Charge transfer with four strictly correlated electrons on 7 sites of a kagome lattice

A finite lattice model has four electrons, at most one per site. Along two unit vectors at 60°, the sites are A (0,0), B (4,0), C (0,1), D (1,1), E (2,1), F (3,1), G (0,2):

  A       B
   C D E F
    G

The Coulomb pair energy 60/r is rounded to w = 60, 35, 30, 23, 20, 17, 17, 15 at squared distances r² = 1, 3, 4, 7, 9, 12, 13, 16. For 0 ≤ x ≤ 0.8 the mean occupations are ρ = A 0.2 + x, B 0.1 + x, C 0.6, D 1 − x, E 1 − x, F 0.4, G 0.7. A plan is a mixture of configurations (lists of occupied sites) with these means, and V(x) is the least mean repulsion of any plan.

The pair energies are
   B  C  D  E  F  G
A 15 60 35 23 17 30
B    17 23 35 60 17
C       60 30 20 60
D          60 30 60
E             60 35
F                23

Lower bounds. For a potential u on the sites, let c be the least of repulsion minus summed u over the 35 configurations. Averaging over a plan gives V(x) ≥ c + Σ u_i ρ_i(x), a line of slope u_A + u_B − u_D − u_E. Each u below is optimal at the stated x, and a configuration that attains c is in brackets.
1. At x = 0, u = (13, 0, 75, 115, 90, 38, 83) has c = 243 − 301 = −58 (ADEG) and Σuρ = 325.9 − 192x, so V ≥ 267.9 − 192x.
2. At x = 0.8, u = (13, 0, 48, 29, 2, 11, 21) has c = 180 − 63 = 117 (ABCE) and Σuρ = 81.5 − 18x, so V ≥ 198.5 − 18x.
3. Lines 1 and 2 cross at x ≈ 0.40, where u = (43, 0, 82, 88, 78, 30, 57) has c = 180 − 203 = −23 (ABCE) and Σuρ = 275.7 − 123x, so V ≥ 252.7 − 123x.
4. Lines 1 and 3 cross at x ≈ 0.22, where u = (43, 0, 101, 107, 82, 34, 76) has c = 268 − 333 = −65 (ACDE) and Σuρ = 325 − 146x, so V ≥ 260 − 146x.
5. Lines 2 and 3 cross at x ≈ 0.52, where u = (13, 0, 54, 39, 12, 15, 27) has c = 180 − 79 = 101 (ABCE) and Σuρ = 110.9 − 38x, so V ≥ 211.9 − 38x.
6. Lines 1 and 4 cross at x ≈ 0.17, where u = (13, 0, 71, 108, 83, 35, 76) has c = 243 − 280 = −37 (ADEG) and Σuρ = 303.4 − 178x, so V ≥ 266.4 − 178x.
7. Lines 3 and 4 cross at x ≈ 0.32, where u = (43, 0, 86, 92, 82, 34, 61) has c = 268 − 303 = −35 (ACDE) and Σuρ = 290.5 − 131x, so V ≥ 255.5 − 131x.
8. Lines 3 and 5 cross at x = 0.48, where u = (43, 0, 84, 88, 61, 15, 57) has c = 180 − 188 = −8 (ABCE) and Σuρ = 253.9 − 106x, so V ≥ 245.9 − 106x.
9. Lines 2 and 5 cross at x = 0.67, where u = (13, 0, 48, 33, 8, 15, 23) has c = 180 − 69 = 111 (ABCE) and Σuρ = 94.5 − 28x, so V ≥ 205.5 − 28x.
10. Lines 1 and 6 cross at x ≈ 0.11, where u = (13, 0, 75, 112, 87, 35, 80) has c = 243 − 292 = −49 (ADEG) and Σuρ = 316.6 − 186x, so V ≥ 267.6 − 186x.
11. Lines 5 and 9 cross at x = 0.64, where u = (13, 0, 52, 37, 12, 15, 27) has c = 180 − 77 = 103 (ABCE) and Σuρ = 107.7 − 36x, so V ≥ 210.7 − 36x.

Upper bounds. At both ends, and wherever the highest line changes, a plan attains it:
x = 0: 0.3 CDEF + 0.3 CDEG + 0.2 ADEG + 0.1 BDEG + 0.1 DEFG costs 0.3·260 + 0.3·305 + 0.2·243 + 0.1·230 + 0.1·268 = 267.9.
Lines 1 and 10, x = 0.3/6 = 0.05: 0.3 CDEF + 0.25 ADEG + 0.2 CDEG + 0.15 BDEG + 0.05 CDFG + 0.05 CEFG costs 0.3·260 + 0.25·243 + 0.2·305 + 0.15·230 + 0.05·253 + 0.05·228 = 258.3.
Lines 10 and 6, x = 1.2/8 = 0.15: 0.35 ADEG + 0.2 BCDE + 0.15 CDFG + 0.15 CEFG + 0.1 CDEF + 0.05 BDEG costs 0.35·243 + 0.2·225 + 0.15·253 + 0.15·228 + 0.1·260 + 0.05·230 = 239.7.
Lines 6 and 4, x = 6.4/32 = 0.2: 0.3 ADEG + 0.3 BCDE + 0.2 CEFG + 0.1 ADFG + 0.1 CDFG costs 0.3·243 + 0.3·225 + 0.2·228 + 0.1·195 + 0.1·253 = 230.8.
Lines 4 and 7, x = 4.5/15 = 0.3: 0.3 ADFG + 0.2 BCDE + 0.2 BCEG + 0.1 ACDE + 0.1 ADEG + 0.1 CEFG costs 0.3·195 + 0.2·225 + 0.2·194 + 0.1·268 + 0.1·243 + 0.1·228 = 216.2.
Lines 7 and 3, x = 2.8/8 = 0.35: 0.35 ADFG + 0.3 BCEG + 0.15 BCDE + 0.1 ACDE + 0.05 ACEF + 0.05 ADEG costs 0.35·195 + 0.3·194 + 0.15·225 + 0.1·268 + 0.05·210 + 0.05·243 = 209.65.
Lines 3 and 8, x = 6.8/17 = 0.4: 0.4 ADFG + 0.3 BCEG + 0.1 ABCE + 0.1 ACDE + 0.1 BCDE costs 0.4·195 + 0.3·194 + 0.1·180 + 0.1·268 + 0.1·225 = 203.5.
Lines 8 and 5, x = 34/68 = 0.5: 0.3 ADFG + 0.3 BCEG + 0.2 ABCE + 0.1 ABDG + 0.1 ACDF costs 0.3·195 + 0.3·194 + 0.2·180 + 0.1·180 + 0.1·222 = 192.9.
Lines 5 and 11, x = 1.2/2 = 0.6: 0.3 ABCE + 0.2 ABDG + 0.2 ADFG + 0.1 ACFG + 0.1 BCEG + 0.1 BCFG costs 0.3·180 + 0.2·180 + 0.2·195 + 0.1·210 + 0.1·194 + 0.1·197 = 189.1.
Lines 11 and 9, x = 5.2/8 = 0.65: 0.3 ABCE + 0.25 ABDG + 0.15 ACFG + 0.15 BCFG + 0.1 ADFG + 0.05 ABEG costs 0.3·180 + 0.25·180 + 0.15·210 + 0.15·197 + 0.1·195 + 0.05·155 = 187.3.
Lines 9 and 2, x = 7/10 = 0.7: 0.3 ABCE + 0.3 ABDG + 0.2 ACFG + 0.1 ABFG + 0.1 BCFG costs 0.3·180 + 0.3·180 + 0.2·210 + 0.1·162 + 0.1·197 = 185.9.
x = 0.8: 0.2 ABCE + 0.2 ABCG + 0.2 ABDG + 0.2 ABFG + 0.1 ABCF + 0.1 ACFG costs 0.2·180 + 0.2·199 + 0.2·180 + 0.2·162 + 0.1·189 + 0.1·210 = 184.1.
Mixing neighbouring plans attains it in between, so V is exact throughout. Its greatest sag below its end-to-end chord is 22.63, and relative to that the largest gap was 54% with 2 lines, 14% with 3 or 4, 6.0% with 5 to 7, 1.5% with 8 or 9 and 0.35% with 10.

At a kink two potentials are optimal, so their difference stops a combination of counts n from fluctuating:
x | slope | in every optimal plan
0.05 | −192 → −186 | n(ABC) = 1
0.15 | −186 → −178 | n(ABF) = 1
0.2 | −178 → −146 | 31n(AC) + n(BG) = 32
0.3 | −146 → −131 | n(CDG) = 2
0.35 | −131 → −123 | n(AB) = 1
0.4 | −123 → −106 | 2n(C) − 15n(F) − 17n(E) = −15, and also n(EF) = 1
0.5 | −106 → −38 | 30n(BF) − 19n(DE) = 11
0.6 | −38 → −36 | n(CD) = 1
0.65 | −36 → −28 | n(ABF) = 2
0.7 | −28 → −18 | 3n(E) + 2n(DF) + n(G) = 3, and also n(EG) = 1
For any bias b between −106 and −38, V(x) − bx is least at x = 0.5.